Bounding an observable with 2-RDM conditions: 6 electrons in 5 orbitals of the molecule C=C(O)S with its C2–S bond stretched to 3.20 Å

The molecule C₂H₄OS (SMILES C=C(O)S, with its heavy atoms numbered from the left), with its C2–S bond stretched from 1.78 to 3.20 Å. Bond lengths in Å: C1–C2 1.33. We keep 6 electrons in 5 atom-centred combinations of RHF/6-31G* orbitals, and freeze the other 34. They are 1 = sp(C2→S), 2 = p(S→C2), 3 = pz(S), 4 = pz(C1), 5 = pz(C2).

H = Σ h_pq E_pq + ½ Σ (pq|rs)(E_pq E_rs − δ_qr E_ps), where E_pq = a_p†a_q + b_p†b_q, and a and b annihilate up and down electrons. Our bounds are for this finite model, defined by these rounded integrals, with h_pq = h_qp, (pq|rs) = (qp|rs) = (rs|pq) and all others zero. All energies are in millihartree.
h11 = −1763, h22 = −1759, h33 = −1720, h44 = −1399, h55 = −1647, h12 = −62, h34 = 2, h35 = −4, h45 = −158
(11|11) = 622, (11|22) = 220, (11|33) = 181, (11|44) = 304, (11|55) = 544, (22|22) = 439, (22|33) = 398, (22|44) = 148, (22|55) = 190, (33|33) = 462, (33|44) = 126, (33|55) = 159, (44|44) = 594, (44|55) = 339, (55|55) = 631
(12|12) = 5, (14|14) = 2, (15|15) = 40, (23|23) = 25, (24|24) = 1, (25|25) = 1, (45|45) = 6
(11|12) = −9, (11|35) = −1, (11|45) = −12, (22|12) = 2, (22|45) = −1, (33|12) = −1, (33|35) = −1, (44|12) = −6, (44|35) = −1, (44|45) = −4, (55|12) = −15, (55|35) = −3, (55|45) = −6
(12|35) = 1, (12|45) = 1, (13|15) = 1, (14|15) = −4, (15|23) = 2, (15|25) = 1, (23|25) = 1

We want two-sided bounds on A = q1q2, a charge correlation of sp(C2→S) and p(S→C2), in the lowest singlet. Which conditions matter for it? The variational 2-RDM (two-electron reduced density matrix) lower bound, or bootstrap, is a semidefinite program. Its unknowns are the one- and two-body moments (expectation values), and it minimizes ⟨H⟩ under conditions that the true state meets. The moments that it finds, the minimizer, need not be those of any state. They can be taken real, and averaged over spin rotations and the changes of orbitals' signs that leave H unchanged. We start with the sum rules ⟨N⟩ = 6, ⟨E_pq N⟩ = 6⟨E_pq⟩ and ⟨S²⟩ = 0, and with ⟨O†O⟩ ≥ 0 for every O that removes two electrons (the P condition), adds two (Q) or moves one (G). To bound A, we minimize ⟨A⟩ or ⟨−A⟩ instead, with the ceiling ⟨H⟩ ≤ −6438.69, which is just above the energy of CI with a fixed number of electrons in each group of orbitals (2 in {1,2}, 2 in {3}, 2 in {4,5}). We build several such CI states with the help of the exact eigenvector, and pick one with a small error. At each step we try further conditions, going on to larger ones, up to a limit, if none gains much. We shortlist them by their results, and from that list keep the cheapest that narrows the range at least half as much as the best. Tables also give the gain in the energy bound.

For orbital 1, say, α1 = a1†a1, β1 = b1†b1, α1′ = 1 − α1, n1 = E11, m1 = 2 − n1, q1 = n1 − 1, S1 is its spin, and s1 projects on single occupation. A configuration lists the number of electrons in each orbital. We compare with a trial state, here the lowest singlet eigenvector, at −6439.106. Its main configurations, with their weights rounded down, are 11211 52.6%, 11220 16.6%, 02211 11.5%, 11202 8.9%, 02202 3.1%, 20211 3.0%. Numbers are computed in floating point unless they are called proved. Proved bounds are rounded outwards. Unproved energies and gains can be off by 1 in their last digit, as we round them so that they add up. Working uses the printed numbers, an expectation value given without working uses the unrounded moments, and a 0 may be a small number rounded.

The trial state has ⟨A⟩ = −0.2168. Adding λA to H, made Hermitian, would change its energy by λ⟨A⟩ − ½χλ² to second order, with χ = 0.971 per hartree. So actual states with a small extra energy g can shift ⟨A⟩ by about √(2χg). P, Q and G bound the energy by −6441.745, which is g = 3.055 below the ceiling, and that suggests a range of ±0.0770. Diagonalizing H + λA for all λ shows that actual singlet states within that g shift it by −0.0822 and +0.0712 at most.

Step 1. The range is −0.2951 to −0.1428, a width of 0.1523. We always look at the end that is further from the trial state's value. Here that is the lower end, the minimizer of ⟨A⟩. We show a few of the moments, rounded, in units of 10⁻⁴. We mostly pick ones that differ a lot from the trial state's, or that A or a test below depends on.
moment | meaning | trial state | minimizer
q1 | excess electrons in sp(C2→S) | −1214 | −1908
q2 | excess electrons in p(S→C2) | 1216 | 1929
s2 | p(S→C2) singly occupied | 7828 | 7046
q1q2 | excess electrons in sp(C2→S) times excess electrons in p(S→C2) | −2168 | −2951
E21 | an electron from sp(C2→S) to p(S→C2) | 7796 | 8455
E21m1 | an electron from sp(C2→S) to p(S→C2), times holes in sp(C2→S) | 5078 | 5794
E21n2 | an electron from sp(C2→S) to p(S→C2), times electrons in p(S→C2) | 5078 | 5788
Against the trial state, the minimizer changes the terms of H that move no electrons by +8.75. Among the others, it saves most on moving an electron from sp(C2→S) to p(S→C2) (−11.14).

In the first two steps we search separately for broken equations ⟨[H, E_pq]⟩ = 0, and may reserve a numbered test for one of them, even if other kinds of test promise more. To find the other numbered tests, we scan thousands of simple inequalities at the minimizer, and pick a few that it breaks, favouring short ones with a large estimated gain. For contrast, we sometimes add one that it meets.

(1) An eigenstate's energy doesn't change to first order when p(S→C2) is rotated into sp(C2→S), so ⟨[H, E12]⟩ = 0. We write out the commutator's largest terms, with the moments as plain numbers, and add the others last.
⟨[H, E12]⟩ = ⟨489 E21 − 392 E21m1 − 209 E21n2 − 89 q2 + 89 q1 + 39 E51E25 + 354 E21q5 + …⟩ = 489(0.8455) − 392(0.5794) − 209(0.5788) − 89(0.1929) + 89(−0.1908) + 39(−0.4259) + 354(−0.0362) + (−23.97) ≈ −22.19, which is impossible.

(2) Let T = S3 + S4 + S5, the spin of pz(S), pz(C1) and pz(C2), and X = s4 − s3 − s5. If just 4 is singly occupied, X = 1 and a spin is left over, so T² ≥ ¾. Otherwise X ≤ 0. So T² ≥ ¾X.
⟨T² − ¾X⟩ = ⟨(3/2) s3 + (3/2) s5 + 2 S3·S4 + 2 S3·S5 + 2 S4·S5⟩ = (3/2)(10) + (3/2)(6786) + 2(−4) + 2(−3) + 2(−5075) = 30, so it holds. The trial state gives 93.

Erdahl's T2 condition is ⟨O†O + OO†⟩ ≥ 0 for any sum O of products of a creator followed by two annihilators. The three-body terms cancel.
(3) This tests the spins and occupations of sp(C2→S), p(S→C2) and pz(C1) with the T2 operators u = b2†a1a2 and v = b4†a1a4, writing (u,v) for ⟨u†v + vu†⟩.
(u,u) = ⟨α1α2β2′ + α1′α2′β2⟩ = ⟨β2 + α1α2 − α1β2 − α2β2⟩ = 5964 + 10 − 3524 − 2441 = 9
(v,v) = ⟨α1α4β4′ + α1′α4′β4⟩ = ⟨β4 + α1α4 − α1β4 − α4β4⟩ = 5280 + 2105 − 2406 − 1883 = 3096
(u,v) = ⟨−a2†b4†b2a4⟩ = 291
For O = 10u − v, (O,O) = 100(9) + 3096 − 20(291) = −1824, which is impossible. The trial state gives 768.

(4) X = q1 + q2, the electrons in sp(C2→S) and p(S→C2) less 2, takes integer values, so X² ≥ X.
⟨X⟩ = ⟨q1 + q2⟩ = −1908 + 1929 = 21
⟨X²⟩ = ⟨2 − s1 − s2 + 2 q1q2⟩ = 20000 − 7047 − 7046 + 2(−2951) = 5
⟨½X(X − 1)⟩ = ½(5) − ½(21) = −8, which is impossible. The trial state gives 2.6.

T2′ extends T2 by letting each of its two squares add its own single annihilators, on any of the same orbitals, to O. Three sets in braces give the orbitals for each of O's three factors. We can ask that a few orbitals have a positive reduced density matrix, with only the electron numbers and spins that the other orbitals can complete. Its higher moments are new unknowns, shared with any other condition on those orbitals. The Brillouin conditions are ⟨[H, E_pq]⟩ = 0, which holds in any eigenstate.
A condition's cost is its number of Lagrange multipliers: one for an equation or inequality, and r(r + 1)/2 for each spin block with r rows, which makes 1000 for P, Q and G.
To search for good orbitals for a type of condition, we estimate the gains of many choices for the end that we look at, solve with up to three of the most promising, and list the best for that end. Other candidates may just take the orbitals of a numbered test. In all we solve with 13 conditions, and list 8.
condition | cost | energy gain | least ⟨A⟩ | greatest ⟨A⟩ | width
(1) alone | 1 | 0.000 | −0.2899 | −0.1452 | 0.1447
(4) alone | 1 | 0.052 | −0.2946 | −0.1432 | 0.1514
Brillouin conditions | 10 | 0.000 | −0.2897 | −0.1453 | 0.1444
T2 on {2,4}†{1}{2,4} | 46 | 0.523 | −0.2898 | −0.1516 | 0.1382
density matrix of {3,4,5} | 91 | 0.077 | −0.2941 | −0.1437 | 0.1504
density matrix of {1,2,5} | 91 | 1.808 | −0.2686 | −0.1707 | 0.0979
T2′ on {4,5}†{1,2}{1,2} | 139 | 1.189 | −0.2780 | −0.1570 | 0.1210
T2 on {2,4,5}†{2}{1,2,4} | 141 | 0.926 | −0.2821 | −0.1548 | 0.1273
The Brillouin conditions close 0% of the energy gap, and 5% of the range. We keep the density matrix of {1,2,5}.

Step 2. We look at the lower end, the minimizer of ⟨A⟩.
moment | meaning | trial state | minimizer
q2 | excess electrons in p(S→C2) | 1216 | 1668
q1q2 | excess electrons in sp(C2→S) times excess electrons in p(S→C2) | −2168 | −2686
q2q5 | excess electrons in p(S→C2) times excess electrons in pz(C2) | 200 | 307
E21 | an electron from sp(C2→S) to p(S→C2) | 7796 | 8258
E54n5 | an electron from pz(C1) to pz(C2), times electrons in pz(C2) | 4080 | 4136

(5) This tests the amplitude for moving two electrons from sp(C2→S) and pz(C1) to p(S→C2) and pz(C2) with the T2 operators u = b2†a4a5, v = b4†a2a5 and w = b5†a1a5.
(u,u) = ⟨β2′α4α5 + β2α4′α5′⟩ = ⟨β2 − β2α4 − β2α5 + α4α5⟩ = 0
(v,v) = ⟨α2β4′α5 + α2′β4α5′⟩ = ⟨β4 − α2β4 + α2α5 − β4α5⟩ = 1769
(w,w) = ⟨α1α5β5′ + α1′α5′β5⟩ = ⟨β5 + α1α5 − α1β5 − α5β5⟩ = 3621
(u,v) = ⟨−a4†b4†b2a2⟩ = 36
(u,w) = ⟨−a4†b5†b2a1⟩ = −90
(v,w) = ⟨−a2†b5†b4a1⟩ = −2223
For O = 20u + v + w, (O,O) = 400(0) + 1769 + 3621 + 40(36) + 40(−90) + 2(−2223) = −1216, which is impossible. The trial state gives 623.

T1 is like T2, but for products of three annihilators.
(6) This tests the amplitude for moving an electron from pz(C1) to pz(C2) with the T1 operators u = a4b4a5, v = a4a5b5 and w = a1a2b4.
(u,u) = ⟨α4β4α5 + α4′β4′α5′⟩ = ⟨1 − α4 − β4 − α5 + α4β4 + α4α5 + β4α5⟩ = 2
(v,v) = ⟨α4α5β5 + α4′α5′β5′⟩ = ⟨1 − α4 − α5 − β5 + α4α5 + α4β5 + α5β5⟩ = 4
(w,w) = ⟨α1α2β4 + α1′α2′β4′⟩ = ⟨1 − α1 − α2 − β4 + α1α2 + α1β4 + α2β4⟩ = 27
(u,v) = ⟨b5†b4 − b5†b4α4 − b5†b4α5⟩ = −4
(u,w) = ⟨−a4†a5†a2a1⟩ = −8
(v,w) = 0
For O = 5u + 3v + w, (O,O) = 25(2) + 9(4) + 27 + 30(−4) + 10(−8) + 6(0) = −87, which is impossible. The trial state gives 14.

Braces limit O to some orbitals. Doublet or quartet limits O to that spin. The stability condition is ⟨[O†, [H, O]]⟩ ≥ 0 for every combination O of the E_pq, which keeps N and S and so can't lower the energy.
We solve with 12 conditions, and list 8.
condition | cost | energy gain | least ⟨A⟩ | greatest ⟨A⟩ | width
(6) alone | 1 | 0.005 | −0.2685 | −0.1708 | 0.0977
Brillouin conditions | 10 | 0.001 | −0.2655 | −0.1726 | 0.0929
T2 on {1,2} | 39 | 0.000 | −0.2686 | −0.1707 | 0.0979
(6) for every choice of orbitals | 120 | 0.005 | −0.2685 | −0.1708 | 0.0977
doublet T1 on {1,4}{1,2,5}{2,4,5} | 171 | 0.332 | −0.2610 | −0.1769 | 0.0841
T2 on {2,4,5}†{5}{1,2,4} | 216 | 0.030 | −0.2679 | −0.1712 | 0.0967
T1 on {1,2,4,5} | 220 | 0.365 | −0.2602 | −0.1776 | 0.0826
stability condition | 325 | 0.000 | −0.2686 | −0.1707 | 0.0979
We keep doublet T1 on {1,4}{1,2,5}{2,4,5}.

Step 3. We look at the lower end, the minimizer of ⟨A⟩.
moment | meaning | trial state | minimizer
q1 | excess electrons in sp(C2→S) | −1214 | −1594
q2 | excess electrons in p(S→C2) | 1216 | 1599
q1q2 | excess electrons in sp(C2→S) times excess electrons in p(S→C2) | −2168 | −2610
E21 | an electron from sp(C2→S) to p(S→C2) | 7796 | 8205
E53 | an electron from pz(S) to pz(C2) | 249 | 320

A triangle inequality says that the probabilities of an occupation pattern on three spin orbitals and of its opposite have a nonnegative sum.
We solve with 14 conditions, and list 9.
condition | cost | energy gain | least ⟨A⟩ | greatest ⟨A⟩ | width
Brillouin conditions | 10 | 0.003 | −0.2584 | −0.1786 | 0.0798
T1 on {1,2}{4,5}{4,5} | 39 | 0.023 | −0.2604 | −0.1773 | 0.0831
quartet T2 on {4,5}†{1,4,5}{2,4,5} | 78 | 0.005 | −0.2609 | −0.1769 | 0.0840
T1 on {1,2,4,5} | 220 | 0.033 | −0.2602 | −0.1776 | 0.0826
all triangle inequalities | 240 | 0.000 | −0.2610 | −0.1769 | 0.0841
density matrices of {1,2,3}, {1,4,5}, {2,4,5} and {3,4,5} | 364 | 0.386 | −0.2496 | −0.1856 | 0.0640
T2′ on {1,4,5} | 606 | 0.077 | −0.2590 | −0.1785 | 0.0805
quartet T2 on {1,2,4,5}†{1,3,4,5}{2,3,4,5} | 820 | 0.061 | −0.2594 | −0.1782 | 0.0812
all of T1 | 875 | 0.059 | −0.2595 | −0.1781 | 0.0814
We keep the density matrices of {1,2,3}, {1,4,5}, {2,4,5} and {3,4,5}.

For comparison, we add whole conditions to P, Q and G in place of ours.
condition | cost | energy gap | width | width with the Brillouin conditions too
all of T1 | 875 | 0.596 | 0.0885 | 0.0839
all of T2′ | 10455 | 0.165 | 0.0670 | 0.0636

For the conditions that we kept, the Lagrange multipliers write A and −A as constants plus terms with nonnegative expectation values (sum-of-squares certificates, too long to print). Rounding them and the trial state, checking in exact arithmetic and rounding the result outwards proves −0.2497 ≤ ⟨A⟩ ≤ −0.1855.